An angle-dependent inverse-square term in two dimensions

(a) In polar coordinates in two dimensions, let K = −∇² + 4r² + V(θ)/r² with V = 2 − (1/10) cos θ − cos 2θ (ħ²/2m = 1). Decide whether K is bounded below among states odd in θ, and if so enclose its lowest energy E₀ there.
(b) As in (a), with V = 2 − 2 cos θ − cos 2θ.

Bounds are rounded outwards (lower ones down, upper ones up). Gaps and percentages come from the rounded numbers as printed.

(a) Let Λ be the lowest level among states odd in θ of the angular operator H = −d²/dθ² + V. The radial problem has Λ/r², so by Hardy's inequality K is bounded below in this sector if Λ > 0, and not if Λ < 0. Writing ψ = f(θ) sin θ turns H into −Δ + V on f, where Δf = f″ + 2f′ cot θ, with weight sin²θ, and V gains the constant 1. With c = cos θ ∈ [−1, 1] and the constant 1 included, V = −2c² − c/10 + 4.

For real W(θ), integrating ‖f′ + Wf‖² by parts gives H = A†A + U, with A = d/dθ + W and U = V + div W − W², where div W = W′ + 2W cot θ. As A†A ≥ 0, Λ ≥ inf U, and a number lies under U if the difference can be written with no negative term. With W = (bc + a) sin θ, U = b²c⁴ + 2abc³ + (a² − b² + 4b − 2)c² + (−2ab + 3a − 1/10)c − a² − b + 4, and inf U is largest near a = 0.0440 and b = 0.526. For W = (21c/40 + 9/200) sin θ,
  div W = 21c²/10 + 27c/200 − 21/40 and W² = −441c⁴/1600 − 189c³/4000 + 171c²/625 + 189c/4000 + 81/40000
  U = 441c⁴/1600 + 189c³/4000 − 217c²/1250 − 49c/4000 + 138919/40000
  U − 86/25 = (441/1600)(c² + 3c/35 − 1/3)² + (13/1600)(c + 14/65)² + 513/260000 ≥ 0
so Λ ≥ 86/25 = 3.44.

Take f = 1 + c/20 + c²/4, so that f′ = (−c/2 − 1/20) sin θ. Averaging over the normalized measure, ⟨cⁿ⁺²⟩/⟨cⁿ⟩ = (n + 1)/(n + 4) and odd moments vanish, so ⟨c²⟩ = 1/4, ⟨c⁴⟩ = 1/8 and ⟨c⁶⟩ = 5/64. Then
  norm = ⟨c⁴/16 + c³/40 + 201c²/400 + c/10 + 1⟩ = 1/128 + 201/1600 + 1 = 3627/3200
  kinetic = ⟨−c⁴/4 − c³/20 + 99c²/400 + c/20 + 1/400⟩ = −1/32 + 99/1600 + 1/400 = 53/1600
  potential = ⟨−c⁶/8 − 9c⁵/160 − 303c⁴/400 − 601c³/4000 + 3c/10 + 4⟩ = −5/512 − 303/3200 + 4 = 49863/12800
and Λ ≤ (53/1600 + 49863/12800)/(3627/3200) = 50287/14508 < 3.4662.

So K is bounded below in this sector. Its Friedrichs extension has E₀ = 4(1 + √Λ), which increases with Λ: E₀ ≥ 4(1 + √(86/25)) = 4 + 4√86/5 > 11.4188 and E₀ ≤ 4(1 + √(50287/14508)) < 11.4471.

So 11.4188 ≤ E₀ ≤ 11.4471, a gap of 0.25% of E₀ itself. Numerically (uncertified) E₀ ≈ 11.44649. On the same scale the lower bound misses it by 0.24%, and the upper by 0.0053%.

(b) With c = cos θ ∈ [−1, 1] and the constant 1 included, V = −2c² − 2c + 4.

With W = (bc + a) sin θ, U = b²c⁴ + 2abc³ + (a² − b² + 4b − 2)c² + (−2ab + 3a − 2)c − a² − b + 4, and inf U is largest near a = 0.709 and b = 0.364. For W = (3c/8 + 11/16) sin θ,
  div W = 3c²/2 + 33c/16 − 3/8 and W² = −9c⁴/64 − 33c³/64 − 85c²/256 + 33c/64 + 121/256
  U = 9c⁴/64 + 33c³/64 − 43c²/256 − 29c/64 + 807/256
  U − 47/16 = (c − 7/12)²[(c + 1)(9c/64 + 69/128) + 39/1024] + (907/49152 − 17c/1536) ≥ 0
so Λ ≥ 47/16 > 2.937.

Take f = 1 + 4c/5 + 2c²/5, so that f′ = (−4c/5 − 4/5) sin θ. Averaging over the normalized measure, ⟨cⁿ⁺²⟩/⟨cⁿ⟩ = (n + 1)/(n + 4) and odd moments vanish, so ⟨c²⟩ = 1/4, ⟨c⁴⟩ = 1/8 and ⟨c⁶⟩ = 5/64. Then
  norm = ⟨4c⁴/25 + 16c³/25 + 36c²/25 + 8c/5 + 1⟩ = 1/50 + 9/25 + 1 = 69/50
  kinetic = ⟨−16c⁴/25 − 32c³/25 + 32c/25 + 16/25⟩ = −2/25 + 16/25 = 14/25
  potential = ⟨−8c⁶/25 − 8c⁵/5 − 88c⁴/25 − 88c³/25 + 14c²/25 + 22c/5 + 4⟩ = −1/40 − 11/25 + 7/50 + 4 = 147/40
and Λ ≤ (14/25 + 147/40)/(69/50) = 847/276 < 3.069.

So K is bounded below in this sector. Its Friedrichs extension has E₀ = 4(1 + √Λ), which increases with Λ: E₀ ≥ 4(1 + √(47/16)) = 4 + √47 > 10.855 and E₀ ≤ 4(1 + √(847/276)) = 4 + 22√483/69 < 11.008.

So 10.855 ≤ E₀ ≤ 11.008, a gap of 1.4% of E₀ itself. Numerically (uncertified) E₀ ≈ 10.9978. On the same scale the lower bound misses it by 1.3%, and the upper by 0.093%.